A sum of squares for free fermions on an infinite decorated chain of four sites per cell

The c are fermion operators, and n = c†c. The number of particles is free. H is the sum of h over all shifts of the site numbers by multiples of 4. Enclose the ground-state energy per cell, e₀, for
  h = 2n₁ + 2n₄ − (c†₁c₂ + c†₁c₄ + 2c†₂c₃ + c†₂c₆ − 2c†₄c₇ + h.c.)

Bounds are rounded outwards (lower ones down, upper ones up). Percentages come from the rounded numbers as printed.

The aim is to write the energy as a constant plus squares A†A, whose means cannot be negative. H is unchanged by complex conjugation and shifts. Average the ground state over the group that these generate, and write ≃ between operators that then have equal means. Then h ≃ 2n₁ + 2n₄ − 2c†₁c₂ − 2c†₁c₄ − 4c†₂c₃ − 2c†₂c₆ + 4c†₄c₇. Take
  A₁ = 3c₂ + 7c₅ − 8c₆ + 4c₇ + c₉ + 2c₁₀
    A₁†A₁ = 9n₂ + 49n₅ + 64n₆ + 16n₇ + n₉ + 4n₁₀ + (21c†₂c₅ − 24c†₂c₆ + 12c†₂c₇ + 3c†₂c₉ + 6c†₂c₁₀ − 56c†₅c₆ + 28c†₅c₇ + 7c†₅c₉ + 14c†₅c₁₀ − 32c†₆c₇ − 8c†₆c₉ − 16c†₆c₁₀ + 4c†₇c₉ + 8c†₇c₁₀ + 2c†₉c₁₀ + h.c.) ≃ 50n₁ + 77n₂ + 16n₃ − 108c†₁c₂ + 56c†₁c₃ + 14c†₁c₅ + 28c†₁c₆ − 64c†₂c₃ + 26c†₂c₅ − 80c†₂c₆ + 24c†₂c₇ + 6c†₂c₉ + 12c†₂c₁₀ + 8c†₃c₅ + 16c†₃c₆
  A₂ = 9c₁ − 4c₄ − c₅ − 3c₆
    A₂†A₂ = 81n₁ + 16n₄ + n₅ + 9n₆ − (36c†₁c₄ + 9c†₁c₅ + 27c†₁c₆ − 4c†₄c₅ − 12c†₄c₆ − 3c†₅c₆ + h.c.) ≃ 82n₁ + 9n₂ + 16n₄ + 6c†₁c₂ − 72c†₁c₄ − 18c†₁c₅ − 54c†₁c₆ + 8c†₄c₅ + 24c†₄c₆
  A₃ = 2c₁ − 12c₄ + c₅ + 3c₆ − 9c₇
    A₃†A₃ = 4n₁ + 144n₄ + n₅ + 9n₆ + 81n₇ − (24c†₁c₄ − 2c†₁c₅ − 6c†₁c₆ + 18c†₁c₇ + 12c†₄c₅ + 36c†₄c₆ − 108c†₄c₇ − 3c†₅c₆ + 9c†₅c₇ + 27c†₆c₇ + h.c.) ≃ 5n₁ + 9n₂ + 81n₃ + 144n₄ + 6c†₁c₂ − 18c†₁c₃ − 48c†₁c₄ + 4c†₁c₅ + 12c†₁c₆ − 36c†₁c₇ − 54c†₂c₃ − 24c†₄c₅ − 72c†₄c₆ + 216c†₄c₇
  A₄ = 3c†₂ + 2c†₅ + 7c†₆ + 4c†₇ + c†₉ + 2c†₁₀
    A₄†A₄ = 83 − 9n₂ − 4n₅ − 49n₆ − 16n₇ − n₉ − 4n₁₀ − (6c†₂c₅ + 21c†₂c₆ + 12c†₂c₇ + 3c†₂c₉ + 6c†₂c₁₀ + 14c†₅c₆ + 8c†₅c₇ + 2c†₅c₉ + 4c†₅c₁₀ + 28c†₆c₇ + 7c†₆c₉ + 14c†₆c₁₀ + 4c†₇c₉ + 8c†₇c₁₀ + 2c†₉c₁₀ + h.c.) ≃ 83 − 5n₁ − 62n₂ − 16n₃ − 32c†₁c₂ − 16c†₁c₃ − 4c†₁c₅ − 8c†₁c₆ − 56c†₂c₃ − 26c†₂c₅ − 70c†₂c₆ − 24c†₂c₇ − 6c†₂c₉ − 12c†₂c₁₀ − 8c†₃c₅ − 16c†₃c₆
  A₅ = 2c†₁ + 4c†₄ − c†₅ − 6c†₆ − 9c†₇
    A₅†A₅ = 138 − 4n₁ − 16n₄ − n₅ − 36n₆ − 81n₇ − (8c†₁c₄ − 2c†₁c₅ − 12c†₁c₆ − 18c†₁c₇ − 4c†₄c₅ − 24c†₄c₆ − 36c†₄c₇ + 6c†₅c₆ + 9c†₅c₇ + 54c†₆c₇ + h.c.) ≃ 138 − 5n₁ − 36n₂ − 81n₃ − 16n₄ − 12c†₁c₂ − 18c†₁c₃ − 16c†₁c₄ + 4c†₁c₅ + 24c†₁c₆ + 36c†₁c₇ − 108c†₂c₃ + 8c†₄c₅ + 48c†₄c₆ + 72c†₄c₇
Let W = A₁†A₁ + A₂†A₂ + A₃†A₃ + A₄†A₄ + A₅†A₅, and compare it with the energy term by term:
operator | coefficient in W | in 72h
c†₁c₂ | −108 + 6 + 6 − 32 − 12 = −140 | −144
c†₁c₄ | −72 − 48 − 16 = −136 | −144
c†₂c₃ | −64 − 54 − 56 − 108 = −282 | −288
c†₂c₆ | −80 − 70 = −150 | −144
c†₄c₇ | 216 + 72 = 288 | 288
n₁ | 50 + 82 + 5 − 5 − 5 = 127 | 144
n₄ | 16 + 144 − 16 = 144 | 144
n₂ | 77 + 9 + 9 − 62 − 36 = −3 | 0
c†₂c₅ | 26 − 26 = 0 | 0
c†₂c₇ | 24 − 24 = 0 | 0
c†₂c₉ | 6 − 6 = 0 | 0
c†₂c₁₀ | 12 − 12 = 0 | 0
c†₁c₃ | 56 − 18 − 16 − 18 = 4 | 0
c†₁c₅ | 14 − 18 + 4 − 4 + 4 = 0 | 0
c†₁c₆ | 28 − 54 + 12 − 8 + 24 = 2 | 0
n₃ | 16 + 81 − 16 − 81 = 0 | 0
c†₃c₅ | 8 − 8 = 0 | 0
c†₃c₆ | 16 − 16 = 0 | 0
c†₄c₅ | 8 − 24 + 8 = −8 | 0
c†₄c₆ | 24 − 72 + 48 = 0 | 0
c†₁c₇ | −36 + 36 = 0 | 0
1 | 83 + 138 = 221 | 0
So 72h ≃ W − 221 + 17n₁ + 3n₂ − 4c†₁c₂ − 4c†₁c₃ − 8c†₁c₄ − 2c†₁c₆ − 6c†₂c₃ + 6c†₂c₆ + 8c†₄c₅. As ⟨W⟩ ≥ 0 and products of n's have means in [0, 1] and the other terms in [−½, ½], e₀ ≥ (−221 − 2 − 2 − 4 − 1 − 3 − 3 − 4)/72 = −10/3 ≥ −3.3334.

For an upper bound, take the state (unnormalized; a ket lists its sites' occupations, and its own creation operators stand in the order of those sites), repeated every four sites:
  2|1000⟩ − |0100⟩ − 4|0010⟩ − 5|0001⟩ on sites 4, 5, 6 and 7, with ⟨c†₅c₆⟩ = ⟨n₄⟩ = 2/23, ⟨c†₆c₇⟩ = 10/23, ⟨c†₄c₇⟩ = −5/23, ⟨n₅⟩ = 1/46
The blocks are created one after another. Between two of them, hopping has mean 0, and densities are independent. This gives −2·(2/23) − 4·(10/23) + 4·(−5/23) = −64/23 from the hopping and 2·(1/46) + 2·(2/23) = 5/23 from the site terms. So ⟨h⟩ = −59/23 ≤ −2.5652.

Hence −3.3334 ≤ e₀ ≤ −2.5652, a gap of 28% of the energy that the trial state gains by hopping (2.783). A ring of 12 sites gives −2.911 (uncertified).